Two-dimensional H₂⁺ at a bond length of 5, odd in x and z: a short moment bootstrap, with its complete proof

An electron moves in the xz plane around two fixed nuclei on the z axis: A, of charge 1, at z = −2.5, and B, of charge 1, at z = 2.5. Its distances are a from A and b from B. E is the lowest level that is odd in x and z. In atomic units, without the constant Coulomb energy between A and B,
  H = −∇²/2 + V, with V = −1/a − 1/b.
A large variational calculation gives E ≈ −0.358611 (computed), and the continuum for this symmetry starts at 0. The task is to bound E from below without a basis set, by a proof that can be checked by hand.

The configurations are |a − b| ≤ 5 ≤ a + b. Let c = (a² + b² − 25)/(2ab), the cosine of the angle between the directions to A and B. Also z = (a² − b²)/10. The lowest state is unique and has no nodes beyond those that its symmetry forces, so it is χ times a function of a and b that is symmetric in a and b, where χ = xz. As ∇²χ = 0, ∇²(χf) = χΔf, where Δf = ∇²f + 2∇χ·∇f/χ. Then
  |∇a|² = 1, |∇b|² = 1, ∇a·∇b = c, Δa = 5/(az) + 5/a, Δb = 5/b − 5/(bz).

Let ψ be the lowest state, ⟨X⟩ the mean of X with weight |ψ|², and g = ∇ ln(ψ/χ). For any function f, ⟨f(H − E)⟩ = 0, which after integrating by parts reads
  ⟨f|g|²/2 + f(V − E) − Δf/4⟩ = 0.
For any vector field Y, integrating by parts gives
  ⟨Y·g + div Y/2⟩ = 0,
where div includes the weight |χ|², so that div(h∇v) = ∇h·∇v + hΔv. Here Y and ∇f must stay bounded near the charges, have no jumps, and grow at most like a power, so that no boundary term is left. The bootstrap keeps a few of these identities, forgets that they come from a wave function, and allows any probability distribution of the configuration and of g that satisfies them. The bound is the lowest energy of any allowed distribution. An identity that this distribution already satisfies can't improve it alone. One that it violates may not either, if other distributions tie with it. To prove a bound, add the identities with multipliers, so that f and Y become sums. Completing the square in g gives
  ⟨f(V − E) − Δf/4 + div Y/2 − |Y|²/(2f)⟩ ≤ 0, provided that f ≥ 0.
So if the function in these brackets is nowhere negative with E₀ in place of E, then (E − E₀)⟨f⟩ ≥ 0, and E ≥ E₀. “Proved” means that this was verified rigorously for all configurations by Bernstein subdivision. Proved bounds are rounded outwards. Limits are for ε → 0⁺, and a vanishing probability can still add to a mean that is large there. The distributions are rounded, so they meet even the kept identities only to within about 3% of their terms.

Each round scans a list of 10 simple identities for single additions, taking each f with its matching Y. It also looks for groups, by adding all the identities up to some degree and, if they gain, dropping the least useful in turn. It sets aside additions that gain too little, are numerically doubtful, or would make more than 7 identities in all. Of the rest it keeps the one with the largest estimate of ln(old gap/new gap)/(n + 1), even if another has a better bound. Here n is the number of identities added, and the gap is to the computed E. Any other additions shown are picked afterwards, and only if their bounds are worse and don't nearly tie. The tests on the distributions also come afterwards, and play no part in the choice.

Start with (1) and (2):
  (1) f = 1: ⟨|g|²⟩/2 − ⟨1/a⟩ − ⟨1/b⟩ − E = 0.
  (2) Y = ∇a + ∇b: ⟨∇a·g⟩ + ⟨∇b·g⟩ + 5⟨1/(az)⟩/2 − 5⟨1/(bz)⟩/2 + 5⟨1/a⟩/2 + 5⟨1/b⟩/2 = 0.
With f = 1 and Y = 0.67∇a + 0.67∇b, E ≥ −0.9 is proved.
The allowed distribution with the lowest energy is about this one (computed), which no wave function has:
  probability 1 at a = 1/ε + 5, b = 1/ε (far away, on the axis, on the side of B), with g = −0.67∇a − 0.67∇b
  probability 1.8ε at a = 5 + ε, b = ε (at B), with g = −0.67∇a − 0.67∇b

Round 1. Some of the candidate identities, tested on this distribution with E = −0.9:
  (3) f = a + b: ⟨(a + b)|g|²⟩/2 − 5⟨1/(az)⟩/4 + 5⟨1/(bz)⟩/4 − 5⟨1/a⟩/4 − 5⟨1/b⟩/4 − 2 − ⟨a/b⟩ − ⟨b/a⟩ − E⟨a + b⟩ = 0.
    Here the left side tends to +∞.
  (4) Y = a∇b + b∇a: ⟨b∇a·g⟩ + ⟨a∇b·g⟩ − 5⟨a/(bz)⟩/2 + 5⟨b/(az)⟩/2 + 5⟨a/b⟩/2 + 5⟨b/a⟩/2 + ⟨c⟩ = 0.
    Here the left side tends to −∞.
  (5) f = ab: ⟨ab|g|²⟩/2 + 5⟨a/(bz)⟩/4 − 5⟨b/(az)⟩/4 − 5⟨a/b⟩/4 − 5⟨b/a⟩/4 − ⟨a⟩ − ⟨b⟩ − ⟨c⟩/2 − E⟨ab⟩ = 0.
    Here the left side tends to +∞.
  (6) Y = ab∇a + ab∇b: ⟨ab∇a·g⟩ + ⟨ab∇b·g⟩ − 5⟨a/z⟩/2 + 5⟨b/z⟩/2 + ⟨a(6 + c)⟩/2 + ⟨b(6 + c)⟩/2 = 0.
    Here the left side tends to −∞.
Adding identities to those kept so far would give (computed):
  (3) and (4): E ≥ −0.38
  (5) and (6): E ≥ −0.56
Keep (3) and (4). Leaving one of them out would give, for example (computed):
  (3) alone: E ≥ −0.54
With none left out, the optimum is near f = 1 + 0.225a + 0.225b and Y = (0.861 + 0.147b)∇a + (0.861 + 0.147a)∇b. To more digits, its bound is −0.379.
The search goes on, and adds identities in two more rounds. A short proof is then sought for each round in turn, from the last back, and this is the latest round that gives one. The best bound proved along the way, by Bernstein subdivision, is E ≥ −0.3668, with f = 1 + 0.131a + 0.131b + 0.006a² − 0.012ab + 0.006b² and Y = (0.798 − 0.02a + 0.09b)∇a + (0.798 + 0.09a − 0.02b)∇b.

No short proof is found for E₀ = −0.38, so settle for E₀ = −0.39. Try larger and larger scales for the multipliers, rounding them to whole numbers one at a time and optimizing the rest again. The shortest proof found has f = 12 + 3a + 3b and Y = (11 + 2b)∇a + (11 + 2a)∇b. Then
  Δf = 15/(az) − 15/(bz) + 15/a + 15/b
  div Y = 55/(az) − 55/(bz) − 10a/(bz) + 55/a + 10b/(az) + 55/b + 10a/b + 10b/a + 4c
  |Y|² = (11 + 2b)² + (11 + 2a)² + 2c(11 + 2a)(11 + 2b)
  U = f(V − E₀) − Δf/4 + div Y/2 = 23.75/(az) − 23.75/(bz) − 5a/(bz) + 11.75/a + 5b/(az) + 11.75/b − 1.32 + 2a/b + 2b/a + 1.17a + 1.17b + 2c
No term of f is negative, so it remains to show that 2fU ≥ |Y|². Multiply by D = 50ab(a + b), which is positive:
  2DU = −23750 − 7500a − 7500b + 1175a² + 2350ab + 1175b² + 300a³ + 168a²b + 168ab² + 300b³ + 117a³b + 234a²b² + 117ab³
  D|Y|² = −151250a − 151250b − 27500a² − 55000ab − 27500b² + 6050a³ + 13150a²b + 13150ab² + 6050b³ + 1100a⁴ + 4400a³b + 6600a²b² + 4400ab³ + 1100b⁴ + 400a⁴b + 400a³b² + 400a²b³ + 400ab⁴
  N = D(2fU − |Y|²) = −285000 − 10000a − 10000b + 19100a² + 38200ab + 19100b² + 1075a³ − 559a²b − 559ab² + 1075b³ − 200a⁴ − 1592a³b − 2784a²b² − 1592ab³ − 200b⁴ − 49a⁴b + 653a³b² + 653a²b³ − 49ab⁴
Using the symmetry, put a = 5 − 5v/2 + w and b = 5v/2 + w, with 0 ≤ v ≤ 1 and w ≥ 0. Then
  N = 151875 − 560562.5v + 99025w + 905281.25v² + 115525vw − 77735w² − 625000v³ + 192237.5v²w + 223650vw² − 4698w³ + 156250v⁴ − 250000v³w − 111825v²w² + 35100vw³ + 8732w⁴ + 62500v⁴w − 17550v²w³ + 1208w⁵
Rounding each coefficient down gives N ≥ 10Q, where
  Q = 15100 − 56100v + 9900w + 90500v² + 11500vw − 7780w² − 62500v³ + 19200v²w + 22300vw² − 470w³ + 15600v⁴ − 25000v³w − 11200v²w² + 3510vw³ + 873w⁴ + 6250v⁴w − 1760v²w³ + 120w⁵
    = 10w(2 − w)²(240 + 73w) + 140(1 − v)(4 − w²)² + 20v(1 − v)(164v² + 675vw + 560w² + 88w³) + 2420(1 − v)⁵ + 10440(1 − v)⁴ + 20v(1 − v²)(183v + 575w) + 300w + 20w² + 180v³ + 5700v²w + 9980vw² + 50w³ + 1750vw³ + 3w⁴ + 2420v⁵ + 6250v⁴w + 140vw⁴ + 120w⁵
In the final forms, every term is a product of squares and of factors that are nonnegative in the allowed ranges, so N ≥ 0 everywhere, and E ≥ −0.39.